Two electrons and a fixed charge of −1 in a cavity of radius 0.8, lowest ³Pᵉ state: a lower bound from the local energy, built term by term

Electrons 1 and 2 move around a fixed centre of charge −1. Their distances from it are a and b, and from each other u, and ∇ acts on the coordinates of both. A hard wall confines them to a ≤ 0.8 and b ≤ 0.8. E is the lowest level with orbital angular momentum 1 and even parity. In atomic units
  H = −∇²/2 + V, with V = 1/a + 1/b + 1/u.
A large variational calculation gives E ≈ 37.7793 (computed). The task is to prove a lower bound without a basis set.

The configurations are |a − b| ≤ u ≤ a + b, with a ≤ 0.8 and b ≤ 0.8. The cosines of the triangle's angles at 1, 2 and the centre are c₁ = (a² + u² − b²)/(2au), c₂ = (b² + u² − a²)/(2bu) and c = (a² + b² − u²)/(2ab). The Cartesian coordinates x₁, y₁, x₂, y₂ are measured from the centre. The lowest state with angular momentum 0 about the z axis is unique and has no nodes beyond those that its symmetry forces, so it is χ times a function of a, b and u that is symmetric in a and b, where χ = x₁y₂ − y₁x₂. As ∇²χ = 0, ∇²(χf) = χΔf, where Δf = ∇²f + 2∇χ·∇f/χ. Then
  |∇a|² = 1, |∇b|² = 1, |∇u|² = 2, ∇a·∇b = 0, ∇a·∇u = c₁, ∇b·∇u = c₂, Δa = 4/a, Δb = 4/b, Δu = 8/u.

The local energy of φ = χ exp(−S) is
  W = Hφ/φ = V + ΔS/2 − |∇S|²/2.
For any state ψ of this form, integration by parts gives ⟨ψ|H − W|ψ⟩ = ∫|∇ψ − ψ∇φ/φ|²/2 ≥ 0, so E ≥ inf W (Barta's inequality). Here S must be finite inside the region. It may have cusps, but no kink across a surface, which would add a delta function to W. W is concave in the coefficients of S, so optimizing them is a convex problem with one constraint for each configuration, and only a few constraints are active. Adding a multiple of f to S changes W at the rate Δf/2 − ∇S·∇f. It can raise the best bound by at most its coefficient times the sum of these rates, weighted by the active constraints' Lagrange multipliers. Limits are for ε → 0⁺. Where W diverges, the constraint is that its leading coefficient is not negative, and the rates are those of that coefficient. The rates use the printed coefficients. Multipliers and optimized values are only computed. The multipliers add up to 1, apart from those where W diverges, and negligible ones are left out. “Proved” means that W ≥ the bound, with its denominators cleared, was verified rigorously for all configurations by Bernstein subdivision. Proved bounds are rounded down, and the gaps and their percentages come from the bounds and E as printed.

Start with S = α(a + b) + βu + γ(ln(0.64 − a²) + ln(0.64 − b²)), for which
  W = (2α + 1)/a + (2α + 1)/b + (4β + 1)/u − β² − 5γ/(0.64 − a²) − 2γa²/(0.64 − a²)² − 5γ/(0.64 − b²) − 2γb²/(0.64 − b²)² − (α − 2γa/(0.64 − a²))²/2 − (α − 2γb/(0.64 − b²))²/2 − βc₁(α − 2γa/(0.64 − a²)) − βc₂(α − 2γb/(0.64 − b²)).
With γ = −1, β = −0.1 and α = 1.5, E ≥ 33 is proved, which leaves a gap of 4.8 to the computed E.
At the optimum, the active constraints are:
  (1) a = 0.501, b = 0.501, u = 0.716 (91° apart as seen from the centre): multiplier 1
  (2) a = 0.8 − ε, b = 0.8 − ε, u = ε (electrons 1 and 2 together, both at the wall): ε²W → −γ² − γ, multiplier 12
Constraint (1) lies on a = b, where
  W = −β²(4b² − u²)/(4b²) + 2(2α + 1)/b + (4β + 1)/u − 250γ/(16 − 25b²) − 2500γb²/(16 − 25b²)² − (α + 0.5βu/b − 50γb/(16 − 25b²))².

Each new term comes from a scan of simple ones, with constants sized from the variational wave function. Every candidate in turn is added, with all the coefficients roughly optimized, and one is picked by how much of the gap it closes, with a penalty for a long Δf. The other candidates shown are sampled afterwards, favouring those that gain, but leaving out any that beat it or nearly tie. Pairs of the candidates shown are tried too, though some may be skipped. A pair is kept only if it looks clearly better than those tried that include the term picked and have no tiny coefficient. The search also tries dropping a term that it added earlier, or changing any constant in it. These tries are reported only when they are adopted.

Round 1. About 130 candidates are tried for a term δf, including these:
  f = a² + b², Δf = 20.
  f = (a² − b²)², Δf = 8a² + 8b².
  f = a²/(2 + a) + b²/(2 + b), Δf = 10/(2 + a) − 8a/(2 + a)² + 2a²/(2 + a)³ + 10/(2 + b) − 8b/(2 + b)² + 2b²/(2 + b)³.
  f = au/(1 + a + u)² + bu/(1 + b + u)².
With all the coefficients optimized again:
  f | rates at (1), (2) | weighted sum | best δ | bound
  a² + b² | 2.0, 0 | 2 | 2.0 | 37.1
  (a² − b²)² | 2.0, 0 | 2 | 1.1 | 35.1
  a²/(2 + a) + b²/(2 + b) | 0.50, 0 | 0.5 | 5.6 | 35.9
  au/(1 + a + u)² + bu/(1 + b + u)² | −0.27, 0 | −0.27 | −0.30 | 33.2
Keep a² + b², so that S = α(a + b) + βu + γ(ln(0.64 − a²) + ln(0.64 − b²)) + δ(a² + b²).
With δ = 2.02, γ = −1, β = −0.12 and α = −0.49, E ≥ 37.1 is proved, which leaves a gap of 0.68.
At the optimum, the active constraints are:
  (1) a = 0.538, b = 0.538, u = 0.689 (80° apart as seen from the centre): multiplier 0.991
  (2) a = 0.55, b = 0.01, u = 0.56 (in line on opposite sides of the centre): multiplier 0.009
  (3) a = 0.8 − ε, b = 0.8 − ε, u = ε (electrons 1 and 2 together, both at the wall): ε²W → −γ² − γ, multiplier 9.3

Round 2. About 120 candidates are tried for a term ηf, including these:
  f = au/(0.3 + a + u)² + bu/(0.3 + b + u)².
  f = ab/(0.3 + a + b)², Δf = 4a/(b(0.3 + a + b)²) + 4b/(a(0.3 + a + b)²) − 12a/(0.3 + a + b)³ − 12b/(0.3 + a + b)³ + 12ab/(0.3 + a + b)⁴.
  f = ln(0.2 + a) + ln(0.2 + b), Δf = 4/(a(0.2 + a)) − 1/(0.2 + a)² + 4/(b(0.2 + b)) − 1/(0.2 + b)².
  f = (b − u)²/(2 + a)² + (a − u)²/(2 + b)².
  f = a⁴ + b⁴, Δf = 28a² + 28b².
  f = a²b², Δf = 10a² + 10b².
  f = a²u² + b²u², Δf = 20a² + 20b² + 20u² + 8auc₁ + 8buc₂.
With all the coefficients optimized again:
  f | rates at (1), (2), (3) | weighted sum | best η | bound
  au/(0.3 + a + u)² + bu/(0.3 + b + u)² | −0.73, 140, 0 | 0.54 | no gain (meaning under about 1% of what is left to gain)
  ab/(0.3 + a + b)² | −0.46, 140, 0 | 0.80 | no gain
  ln(0.2 + a) + ln(0.2 + b) | −4.4, 940, 0 | 4.1 | 0.36 | 37.42
  (b − u)²/(2 + a)² + (a − u)²/(2 + b)² | 0.58, −33, 0 | 0.28 | 0.10 | 37.14
  a⁴ + b⁴ | 2.3, 0.99, 0 | 2.3 | 0.26 | 37.54
  a²b² | −0.018, 1.5, 0 | −0.0043 | no gain
  a²u² + b²u² | 3.0, 4.3, 0 | 3.0 | 0.052 | 37.26
Keep a⁴ + b⁴, so that S = α(a + b) + βu + γ(ln(0.64 − a²) + ln(0.64 − b²)) + δ(a² + b²) + η(a⁴ + b⁴).
With η = 0.27, δ = 1.84, γ = −1, β = −0.1 and α = −0.421, E ≥ 37.53 is proved, which leaves a gap of 0.25.
At the optimum, the active constraints are:
  (1) a = 0.36, b = 0.36, u = 0.72 (in line on opposite sides of the centre): multiplier 0.55
  (2) a = 0.629, b = 0.629, u = 0.661 (63° apart as seen from the centre): multiplier 0.45
  (3) a = 0.8 − ε, b = 0.8 − ε, u = ε (electrons 1 and 2 together, both at the wall): ε²W → −γ² − γ, multiplier 5.1
Constraint (1) lies on a = b, u = 2b, where
  W = (8α + 4β + 5)/(2b) + 10δ + 28ηb² − 250γ/(16 − 25b²) − 2500γb²/(16 − 25b²)² − (α + β + 2δb + 4ηb³ − 50γb/(16 − 25b²))².

Round 3. About 120 candidates are tried for a term ζf, including these:
  f = au + bu, Δf = 8a/u + 4u/a + 8b/u + 4u/b + 2c₁ + 2c₂.
  f = a²b².
  f = ln(2 + a − b + u) + ln(2 − a + b + u), Δf = 4/(a(2 + a − b + u)) − 4/(b(2 + a − b + u)) + 8/(u(2 + a − b + u)) − 2(2 + c₁ − c₂)/(2 + a − b + u)² − 4/(a(2 − a + b + u)) + 4/(b(2 − a + b + u)) + 8/(u(2 − a + b + u)) − 2(2 − c₁ + c₂)/(2 − a + b + u)².
  f = a²/(0.5 + a + b + u) + b²/(0.5 + a + b + u).
  f = u², Δf = 20.
  f = u/(1 + a + b), Δf = 8/(u(1 + a + b)) − 2(c₁ + c₂)/(1 + a + b)² − 4u/(a(1 + a + b)²) − 4u/(b(1 + a + b)²) + 4u/(1 + a + b)³.
With all the coefficients optimized again:
  f | rates at (1), (2), (3) | weighted sum | best ζ | bound
  au + bu | 7.5, −6.1, 0 | 1.4 | 0.044 | 37.587
  a²b² | 0.87, −3.3, 0 | −1.0 | −0.077 | 37.607
  ln(2 + a − b + u) + ln(2 − a + b + u) | 0.21, −1.6, 0 | −0.60 | −0.33 | 37.673
  a²/(0.5 + a + b + u) + b²/(0.5 + a + b + u) | 2.47, −2.43, 0 | 0.27 | 0.14 | 37.564
  u² | 3.5, 0.11, 0 | 2.0 | 0.040 | 37.615
  u/(1 + a + b) | −1.4, 0.33, 0 | −0.62 | −0.23 | 37.628
Keep ln(2 + a − b + u) + ln(2 − a + b + u), so that S = α(a + b) + βu + γ(ln(0.64 − a²) + ln(0.64 − b²)) + δ(a² + b²) + η(a⁴ + b⁴) + ζ(ln(2 + a − b + u) + ln(2 − a + b + u)).
With ζ = −0.33, η = 0.33, δ = 1.72, γ = −1, β = 0.112 and α = −0.323, E ≥ 37.668 is proved, which leaves a gap of 0.11.
At the optimum, the active constraints are:
  (1) a = 0.602, b = 0.327, u = 0.662 (85° apart as seen from the centre): multiplier 0.42
  (2) a = 0.59, b = 0.34, u = 0.93 (in line on opposite sides of the centre): multiplier 0.28
  (3) a = 0.41, b = 0.41, u = 0.82 (in line on opposite sides of the centre): multiplier 0.18
  (4) a = 0.672, b = 0.672, u = 0.295 (25° apart as seen from the centre): multiplier 0.12
  (5) a = 0.8 − ε, b = 0.8 − ε, u = ε (electrons 1 and 2 together, both at the wall): ε²W → −γ² − γ, multiplier 4.6

Round 4. About 120 candidates are tried for a term κf, including these:
  f = 1/(5 + a + b + u), Δf = −4/(a(5 + a + b + u)²) − 4/(b(5 + a + b + u)²) − 8/(u(5 + a + b + u)²) + 4(2 + c₁ + c₂)/(5 + a + b + u)³.
  f = a²b².
  f = 1/(0.5 + a + b + u), Δf = −4/(a(0.5 + a + b + u)²) − 4/(b(0.5 + a + b + u)²) − 8/(u(0.5 + a + b + u)²) + 4(2 + c₁ + c₂)/(0.5 + a + b + u)³.
  f = u²/(a + b), Δf = 20/(a + b) − 4u²/(a(a + b)²) − 4u²/(b(a + b)²) − 4u(c₁ + c₂)/(a + b)² + 4u²/(a + b)³.
  f = (b − u)³/(0.2 + a)² + (a − u)³/(0.2 + b)².
  f = (b − u)²/(2 + a) + (a − u)²/(2 + b).
  f = abu/(2 + a + b + u)².
With all the coefficients optimized again:
  f | rates at (1), (2), (3), (4), (5) | weighted sum | best κ | bound
  1/(5 + a + b + u) | −0.0013, 0.076, −0.051, 0.091, 0 | 0.022 | 1.6 | 37.705
  a²b² | 1.07, 1.02, 0.911, −7.00, 0 | 0.059 | no gain
  1/(0.5 + a + b + u) | 0.48, 1.0, 0.061, 1.2, 0 | 0.64 | 0.0097 | 37.679
  u²/(a + b) | 0.51, −8.7, −5.6, 6.3, 0 | −2.5 | −0.0027 | 37.676
  (b − u)³/(0.2 + a)² + (a − u)³/(0.2 + b)² | −1.6, 13, 9.4, −7.4, 0 | 3.8 | no gain
  (b − u)²/(2 + a) + (a − u)²/(2 + b) | 0.38, −3.2, −1.5, −6.9, 0 | −1.8 | −0.0050 | 37.677
  abu/(2 + a + b + u)² | 0.057, 0.047, 0.074, 0.12, 0 | 0.065 | 0.86 | 37.703
Keep 1/(5 + a + b + u), so that S = α(a + b) + βu + γ(ln(0.64 − a²) + ln(0.64 − b²)) + δ(a² + b²) + η(a⁴ + b⁴) + ζ(ln(2 + a − b + u) + ln(2 − a + b + u)) + κ/(5 + a + b + u).
With κ = 1.6, ζ = −0.3, η = 0.323, δ = 1.736, γ = −1, β = 0.127 and α = −0.3, E ≥ 37.702 is proved, which leaves a gap of 0.077.

So far, S = −0.3(a + b) + 0.127u − (ln(0.64 − a²) + ln(0.64 − b²)) + 1.736(a² + b²) + 0.323(a⁴ + b⁴) − 0.3(ln(2 + a − b + u) + ln(2 − a + b + u)) + 1.6/(5 + a + b + u)
gives E ≥ 37.702. The gap is 1.6% of the first one. Optimized, all the terms give 37.705, and leaving out one that was added earlier would give:
  without a² + b²: 36.56
  without a⁴ + b⁴: 37.21
  without ln(2 + a − b + u) + ln(2 − a + b + u): 37.582

The search went further. Those steps are left out, as each gained little or was not proved, but they did lead to a better bound. The best one proved is E ≥ 37.717, which leaves a gap of 0.062, and comes from
  S = −0.166(a + b) + 0.122u − (ln(0.64 − a²) + ln(0.64 − b²)) + 1.65(a² + b²) + 0.357(a⁴ + b⁴) − 0.22(ln(2 + a − b + u) + ln(2 − a + b + u)) + 3.8/(5 + a + b + u) − 0.0024u³ − 0.2ab/(0.3 + a + b)².